Ground-state bootstrap of a double well coupled to two harmonic modes

On the whole of ℝ³, with ħ = 1, H = ½(p_x² + p_y² + p_z²) + V and
  V = 0.25(x² − 2)² + 0.5(y − x)² + 3(z − x²/4)².
Bound the ground energy E₀ on both sides.

Bounds, including derived ones, are rounded outwards (lower ones down, upper ones up). Widths, growth factors and percentages come from the printed numbers, and keep two significant digits.

Expanded, V = 0.4375x⁴ − 1.5x²z − 0.5x² − xy + 0.5y² + 3z² + 1. The ground state is invariant under (x, y) → (−x, −y). The partial derivatives of V are
  V_x = 1.75x³ − 3xz − x − y
  V_y = −x + y
  V_z = −1.5x² + 6z
Stationarity, ⟨[H, O]⟩ = 0, gives
  O = xp_x: ⟨p_x²⟩ = 1.75⟨x⁴⟩ − 3⟨x²z⟩ − ⟨x²⟩ − ⟨xy⟩
  O = yp_y: ⟨p_y²⟩ = −⟨xy⟩ + ⟨y²⟩
  O = zp_z: ⟨p_z²⟩ = −1.5⟨x²z⟩ + 6⟨z²⟩
  O = p_z: −1.5⟨x²⟩ + 6⟨z⟩ = 0
  O = xp_y − yp_x: −1.75⟨x³y⟩ + 3⟨xyz⟩ − ⟨x²⟩ + 2⟨xy⟩ + ⟨y²⟩ = 0
So E₀ = ⟨ε⟩, with ε = 1.3125x⁴ − 3.75x²z − x² − 2xy + y² + 6z² + 1.

Every state has ⟨O†O⟩ ≥ 0, and the ground state also has ⟨O†[H, O]⟩ ≥ 0, as O cannot lower its energy. For O = ∂_x + W, with a polynomial W, these are ⟨P⟩ ≥ 0 and ⟨N⟩ ≥ 0, where
  P = xV_x + W² − W_x, N = ½V_xx − 2WV_x + 0.5|∇W|², and likewise in the other variables.

From below:
  O = ∂_x + 0.8x − 0.6y: P₁ = 1.75x⁴ − 3x²z − 0.36x² − 1.96xy + 0.36y² − 0.8
  O = ∂_y − 0.6x + 0.7y: P₂ = 0.36x² − 1.84xy + 1.49y² − 0.7
  O = ∂_z + 2.4z − 0.6x²: P₃ = 0.36x⁴ − 4.38x²z + 11.76z² − 2.4
  ε − 0.5P₁ − 0.5P₂ − 0.5P₃ = 0.2575x⁴ − 0.06x²z − x² − 0.1xy + 0.075y² + 0.12z² + 2.95
This equals 1.86 + Σ vᵀGv, where the positive pivots of G's Gaussian elimination show that it is a sum of squares:
  v = (z, x², 1), G = [0.12, −0.03, 0; −0.03, 0.2575, −0.5175; 0, −0.5175, 1.09], pivots ≈ 0.12, 0.25, 0.019
  v = (y, x), G = [0.075, −0.05; −0.05, 0.035], pivots ≈ 0.075, 0.0017
Hence E₀ ≥ 1.86.

Give weight 1 to x and weight 2 to y, z and each momentum. Both conditions, for all O up to a total weight, and stationarity, for products of two such O, form a semidefinite program in the moments. Its least and greatest ⟨H⟩ bound E₀, and its duals are checked exactly. The width between the bounds is relative to the zero-point energy, E₀ − min V ≈ 2.66.

constraints | free moments | lower | upper | width | seconds
⟨V⟩ with position moments only | 7 | 0 | none | — | 0.01
weight 2, without ⟨O†[H, O]⟩ ≥ 0 | 6 | 1.96 | none | — | 0.02
weight 2 (8 operators) | 6 | 1.96 | 2.93 | 0.36 | 0.04
weight 3 (14 operators) | 15 | 2.604 | 2.82 | 0.081 | 0.06
weight 4 (35 operators) | 33 | 2.66419 | 2.6706 | 0.0024 | 0.3
weight 5 (56 operators) | 71 | 2.664392 | 2.664486 | 3.5×10⁻⁵ | 1
weight 6 (112 operators) | 117 | 2.66440513 | 2.66440521 | 3.0×10⁻⁸ | 12

Trial states give E₀ ≤ 2.94 (Hartree product) and E₀ ≤ 2.6644094 (24 oscillator states a variable). The bootstrap's upper bound passes the first at weight 2.

With constraints left out at weight 4, each bound's distance from the opposite end of the best interval, [2.66440513, 2.66440521], grows by the factor in brackets:

restriction | lower | upper
momenta appear in no product | 2.571 (×430) | 2.85 (×30)
no product of two momenta | 2.6581 (×29) | 2.719 (×8.8)
⟨O†O⟩ only to weight 3 | 2.6595 (×23) | 2.720 (×9.0)
no O of weight 4 acts on x | 2.630 (×160) | 2.81 (×24)
no O of weight 4 acts on y | 2.6592 (×24) | 2.711 (×7.5)

The same constraints bound other means. The further columns are uncertified.

mean of | certified at weight 4 | a loose optimum at weight 2, without ⟨O†[H, O]⟩ ≥ 0 | Hartree product state
z | [0.2661, 0.2712] | 0.51 | 0.26
x² | [1.064, 1.085] | 2.04 | 1.06
y² | [1.213, 1.244] | 2.10 | 1.23
z² | [0.3095, 0.3127] | 0.46 | 0.27
xy | [0.799, 0.826] | 1.71 | 0.73
y²z² | [0.448, 0.464] | not fixed | 0.34
x²z² | [0.451, 0.464] | not fixed | 0.29
x⁴ | [2.248, 2.308] | 4.14 | 2.00
p_x² | [0.715, 0.735] | 0.39 | 0.87

The covariance of x and y is in [0.799, 0.826], so they are correlated. O = x + 0.78y + 0.13xz − 0.1x³ has zero mean, ⟨O[H, O]⟩ ≤ 0.6146 and ⟨O²⟩ ≥ 2.5799, so E₁ − E₀ ≤ 0.239 (diagonalization gives 0.219). A Gaussian with variances 0.25, 0.5 and 0.2, centred at (0.94, 0.94, 0.28), gives E₀ ≤ 2.979, above the best upper bound by 12% of the zero-point energy.